Two electrons on a sphere around a magnetic monopole, between two solvable couplings

Two electrons on a sphere that is pierced evenly by three flux quanta have H = ½(π₁² + π₂²) + V, with V = 25/r along the chord r, for unit radius. For a radius of 25 bohr the energy is E/625 hartree. The π are kinetic momenta, every Landau level is kept, and there is no Zeeman term. E is the lowest level with total angular momentum 0, whose states are spatially antisymmetric.

Bounds are rounded outwards (lower ones down, upper ones up), and λ's fraction of the way between the solvable couplings is rounded down. Relative errors come from the printed numbers.

Write the state as f(r) times the free state in the lowest Landau level. On f, H = 3/2 + K + V, and means ⟨…⟩ have the weight r⁷ on [0, 2]. Here Krᵏ = ¼k(k + 8) rᵏ − k(k + 6) rᵏ⁻². With V = λ/r and ε = E − 3/2, f = Σcₖrᵏ needs k(k + 6)cₖ = λcₖ₋₁ + [¼(k − 2)(k + 6) − ε]cₖ₋₂, with c₀ = 1.

To end at degree 4 the series needs ε = 12, and then c₁ = (1/7)λ, c₂ = −3/4 + (1/112)λ², c₃ = −(5/63)λ + (1/3024)λ³, c₄ = 21/160 − (143/40320)λ² + (1/120960)λ⁴ and c₅ = (131/16800)λ − (193/2217600)λ³ + (1/6652800)λ⁵. The largest zero of c₅, λ² = 579/2 + √(127737/4), λ ≈ 21.63797, gives the nodeless ground state f ≈ 1 + 3.091r + 3.430r² + 1.633r³ + 0.2830r⁴.

To end at degree 5 the series needs ε = 65/4, and then c₁ = (1/7)λ, c₂ = −65/64 + (1/112)λ², c₃ = −(193/1728)λ + (1/3024)λ³, c₄ = 585/2048 − (1283/241920)λ² + (1/120960)λ⁴, c₅ = (65203/3041280)λ − (641/4435200)λ³ + (1/6652800)λ⁵ and c₆ = −1105/65536 + (936263/1532805120)λ² − (683/273715200)λ⁴ + (1/479001600)λ⁶. The largest zero of c₆, λ ≈ 29.48563, gives likewise f ≈ 1 + 4.212r + 6.747r² + 5.184r³ + 1.924r⁴ + 0.2773r⁵.

ε(λ) is concave, being a minimum of linear functions, and λ = 25 lies at least 0.42841 of the way from 21.63797 to 29.48563, so ε ≥ 12 + 0.42841 × 17/4 ≥ 13.8207. The two exact states, used as trial states, give the tangents 12 + 3.36203 × 0.543872 ≤ 13.8286 and 65/4 − 4.48563 × 0.539477 ≤ 13.8302, whose slopes are their means of 1/r.

At λ = 25 itself, take ε = 13.76, the best from a scan, and stop at degree 5, working with exact coefficients and rounding only for display:
f ≈ 1 + (25/7)r + 4.7204r² + 2.8482r³ + 0.74638r⁴ + 0.053922r⁵
(K + V − 13.76)f ≈ 0.03444r⁴ + 0.1343r⁵.
Both are positive, so Barta gives ε ≥ 13.76.
With 14.17 and degree 4:
f ≈ 1 + (25/7)r + 4.6947r² + 2.7703r³ + 0.65514r⁴
(K + V − 14.17)f ≈ −0.02136r³ − 1.422r⁴.
Their signs differ everywhere, so the mean energy is lower and ε ≤ 14.17.

⟨Krᵏ⟩ = 0 and ⟨r⟩ = 16/9 give ⟨r²⟩ = 16/5, ⟨r³⟩ = 64/11, ⟨r⁴⟩ = 32/3, ⟨r⁵⟩ = 256/13, ⟨r⁶⟩ = 256/7, ⟨r⁷⟩ = 1024/15 and ⟨r⁸⟩ = 128, and so on. So Barta's unrounded f has ⟨f²⟩ ≈ 2446.1, mean 13.76 + 0.065005089 and variance 0.00010154. The series ends at degree 6 with one change of sign at λ ≈ 24.73, where the second level is therefore at least 21, and it rises with λ, so Temple subtracts 0.00010154/(21 − 13.825005089).

Against the estimate ε ≈ 13.82499127 from 14 powers:
method | ε | relative error
chord | ≥ 13.8207 | 0.031%
series of degree 5 | ≥ 13.76 | 0.47%
Temple | ≥ 13.82499093 | 2.5×10⁻⁶%
better tangent | ≤ 13.8286 | 0.026%
series of degree 4 | ≤ 14.17 | 2.5%
mean of Barta's f | ≤ 13.825006 | 0.00011%
Hence 15.32499093 ≤ E ≤ 15.325006.